Four spins coupled to two boson modes

X and Z are Pauli matrices, a string is a product of them, and a₁ and a₂ annihilate bosons. Enclose the lowest eigenvalue E₀ of
  (a) H = −X₁ − 4X₂ − X₃ − 2X₄ + a₁†a₁ + (a₁ + a₁†)(2Z₁ + Z₂ + Z₃) + 4a₂†a₂ + (a₂ + a₂†)(2Z₁ + 2Z₄)
  (b) H = −X₁ − 3X₂ − 4X₃ − X₄ + a₁†a₁ + (a₁ + a₁†)(Z₁ + Z₂ + 2Z₃) + a₂†a₂ + (a₂ + a₂†)(2Z₁ + Z₄)
  (c) H = −3X₁ − 2X₂ − 3X₃ − 2X₄ + 4a₁†a₁ + (a₁ + a₁†)(Z₁ + Z₂ + 2Z₃) + a₂†a₂ + (a₂ + a₂†)(Z₁ + 2Z₄)
  (d) H = −3X₁ − X₂ − X₃ − 4X₄ + a₁†a₁ + (a₁ + a₁†)(Z₁ + Z₂ + 2Z₃) + 4a₂†a₂ + (a₂ + a₂†)(2Z₁ + Z₄)

Bounds are rounded outwards (lower ones down, upper ones up). Percentages come from the rounded numbers as printed.

(a) A mode of frequency ω that couples to a spin operator Q has ωa†a + (a + a†)Q = ω(a + Q/ω)†(a + Q/ω) − Q²/ω. The first term is nonnegative, and is dropped. Here Q²/ω is
  (2Z₁ + Z₂ + Z₃)²/1 = 6 + 4Z₁Z₂ + 4Z₁Z₃ + 2Z₂Z₃, for a₁
  (2Z₁ + 2Z₄)²/4 = 2 + 2Z₁Z₄, for a₂
so H ≥ −8 + K, with K = −X₁ − 4X₂ − X₃ − 2X₄ − 4Z₁Z₂ − 4Z₁Z₃ − 2Z₂Z₃ − 2Z₁Z₄. On any set of mutually anticommuting strings P, Σ⟨P⟩² ≤ 1, because the operator Σ⟨P⟩P has the mean Σ⟨P⟩² and squares to that same number. These inequalities can be added with weights. The weighted sets
  8 × {X₂, Z₁Z₂}
  4 × {X₁, Z₁Z₃}
  4 × {X₃, Z₁Z₃}
  4 × {X₂, Z₂Z₃}
  5 × {X₄, Z₁Z₄}
add up to 4⟨X₁⟩² + 12⟨X₂⟩² + 4⟨X₃⟩² + 5⟨X₄⟩² + 8⟨Z₁Z₂⟩² + 8⟨Z₁Z₃⟩² + 4⟨Z₂Z₃⟩² + 5⟨Z₁Z₄⟩² ≤ 25. By Cauchy–Schwarz, with each squared coupling divided by its coefficient in that sum,
  ⟨K⟩² ≤ 25·(1/4 + 16/12 + 1/4 + 4/5 + 16/8 + 16/8 + 4/4 + 4/5) = 1265/6,
so E₀ ≥ −22.5202.

For an upper bound, give the spins (⟨Z⟩, ⟨X⟩) = (−1, 0), (−0.8, 0.6), (−1, 0), (−0.8, 0.6), so that ⟨Q⟩ is −3.8 for a₁ and −3.6 for a₂. A coherent state with a = −⟨Q⟩/ω adds −⟨Q⟩²/ω, and ⟨H⟩ = −4·0.6 − 2·0.6 − 14.44 − 0.25·12.96 = −21.28.

Hence −22.5202 ≤ E₀ ≤ −21.28, a gap of 5.8% of the trial energy's depth below the mean over all spin states with no bosons (at 0).

(b) Here Q²/ω is
  (Z₁ + Z₂ + 2Z₃)²/1 = 6 + 2Z₁Z₂ + 4Z₁Z₃ + 4Z₂Z₃, for a₁
  (2Z₁ + Z₄)²/1 = 5 + 4Z₁Z₄, for a₂
so H ≥ −11 + K, with K = −X₁ − 3X₂ − 4X₃ − X₄ − 2Z₁Z₂ − 4Z₁Z₃ − 4Z₂Z₃ − 4Z₁Z₄. The weighted sets
  1 × {X₂, Z₁Z₂}
  2 × {X₃, Z₁Z₃}
  1 × {X₂, Z₂Z₃}
  1 × {X₃, Z₂Z₃}
  1 × {X₁, Z₁Z₄}
  1 × {X₄, Z₁Z₄}
add up to ⟨X₁⟩² + 2⟨X₂⟩² + 3⟨X₃⟩² + ⟨X₄⟩² + ⟨Z₁Z₂⟩² + 2⟨Z₁Z₃⟩² + 2⟨Z₂Z₃⟩² + 2⟨Z₁Z₄⟩² ≤ 7. By Cauchy–Schwarz,
  ⟨K⟩² ≤ 7·(1 + 9/2 + 16/3 + 1 + 4 + 16/2 + 16/2 + 16/2) = 1673/6,
so E₀ ≥ −27.6984.

For an upper bound, give the spins (⟨Z⟩, ⟨X⟩) = (1, 0), (0.96, 0.28), (0.96, 0.28), (0.96, 0.28), so that ⟨Q⟩ is 3.88 for a₁ and 2.96 for a₂. Then ⟨H⟩ = −3·0.28 − 4·0.28 − 0.28 − 15.0544 − 8.7616 = −26.056.

Hence −27.6984 ≤ E₀ ≤ −26.056, a gap of 6.3% of the trial energy's depth below the mean over all spin states with no bosons (at 0).

(c) Here Q²/ω is
  (Z₁ + Z₂ + 2Z₃)²/4 = 3/2 + (1/2)Z₁Z₂ + Z₁Z₃ + Z₂Z₃, for a₁
  (Z₁ + 2Z₄)²/1 = 5 + 4Z₁Z₄, for a₂
so H ≥ −13/2 + K, with K = −3X₁ − 2X₂ − 3X₃ − 2X₄ − (1/2)Z₁Z₂ − Z₁Z₃ − Z₂Z₃ − 4Z₁Z₄. The weighted sets
  2 × {X₂, Z₁Z₂}
  4 × {X₃, Z₁Z₃}
  2 × {X₂, Z₂Z₃}
  2 × {X₃, Z₂Z₃}
  7 × {X₁, Z₁Z₄}
  5 × {X₄, Z₁Z₄}
add up to 7⟨X₁⟩² + 4⟨X₂⟩² + 6⟨X₃⟩² + 5⟨X₄⟩² + 2⟨Z₁Z₂⟩² + 4⟨Z₁Z₃⟩² + 4⟨Z₂Z₃⟩² + 12⟨Z₁Z₄⟩² ≤ 22. By Cauchy–Schwarz,
  ⟨K⟩² ≤ 22·(9/7 + 4/4 + 9/6 + 4/5 + (1/4)/2 + 1/4 + 1/4 + 16/12) = 60467/420,
so E₀ ≥ −18.4988.

For an upper bound, give the spins (⟨Z⟩, ⟨X⟩) = (0.96, 0.28), (0.6, 0.8), (0.6, 0.8), (0.96, 0.28), so that ⟨Q⟩ is 2.76 for a₁ and 2.88 for a₂. Then ⟨H⟩ = −3·0.28 − 2·0.8 − 3·0.8 − 2·0.28 − 0.25·7.6176 − 8.2944 = −15.5988.

Hence −18.4988 ≤ E₀ ≤ −15.5988, a gap of 19% of the trial energy's depth below the mean over all spin states with no bosons (at 0).

(d) Here Q²/ω is
  (Z₁ + Z₂ + 2Z₃)²/1 = 6 + 2Z₁Z₂ + 4Z₁Z₃ + 4Z₂Z₃, for a₁
  (2Z₁ + Z₄)²/4 = 5/4 + Z₁Z₄, for a₂
so H ≥ −29/4 + K, with K = −3X₁ − X₂ − X₃ − 4X₄ − 2Z₁Z₂ − 4Z₁Z₃ − 4Z₂Z₃ − Z₁Z₄. The weighted sets
  1 × {X₁, Z₁Z₂}
  2 × {X₁, Z₁Z₃}
  1 × {X₂, Z₂Z₃}
  1 × {X₃, Z₂Z₃}
  2 × {X₄, Z₁Z₄}
add up to 3⟨X₁⟩² + ⟨X₂⟩² + ⟨X₃⟩² + 2⟨X₄⟩² + ⟨Z₁Z₂⟩² + 2⟨Z₁Z₃⟩² + 2⟨Z₂Z₃⟩² + 2⟨Z₁Z₄⟩² ≤ 7. By Cauchy–Schwarz,
  ⟨K⟩² ≤ 7·(9/3 + 1 + 1 + 16/2 + 4 + 16/2 + 16/2 + 1/2) = 469/2,
so E₀ ≥ −29/4 − √938/2 ≥ −22.5634.

For an upper bound, give the spins (⟨Z⟩, ⟨X⟩) = (0.96, 0.28), (1, 0), (1, 0), (0.28, 0.96), so that ⟨Q⟩ is 3.96 for a₁ and 2.2 for a₂. Then ⟨H⟩ = −3·0.28 − 4·0.96 − 15.6816 − 0.25·4.84 = −21.5716.

Hence −22.5634 ≤ E₀ ≤ −21.5716, a gap of 4.6% of the trial energy's depth below the mean over all spin states with no bosons (at 0).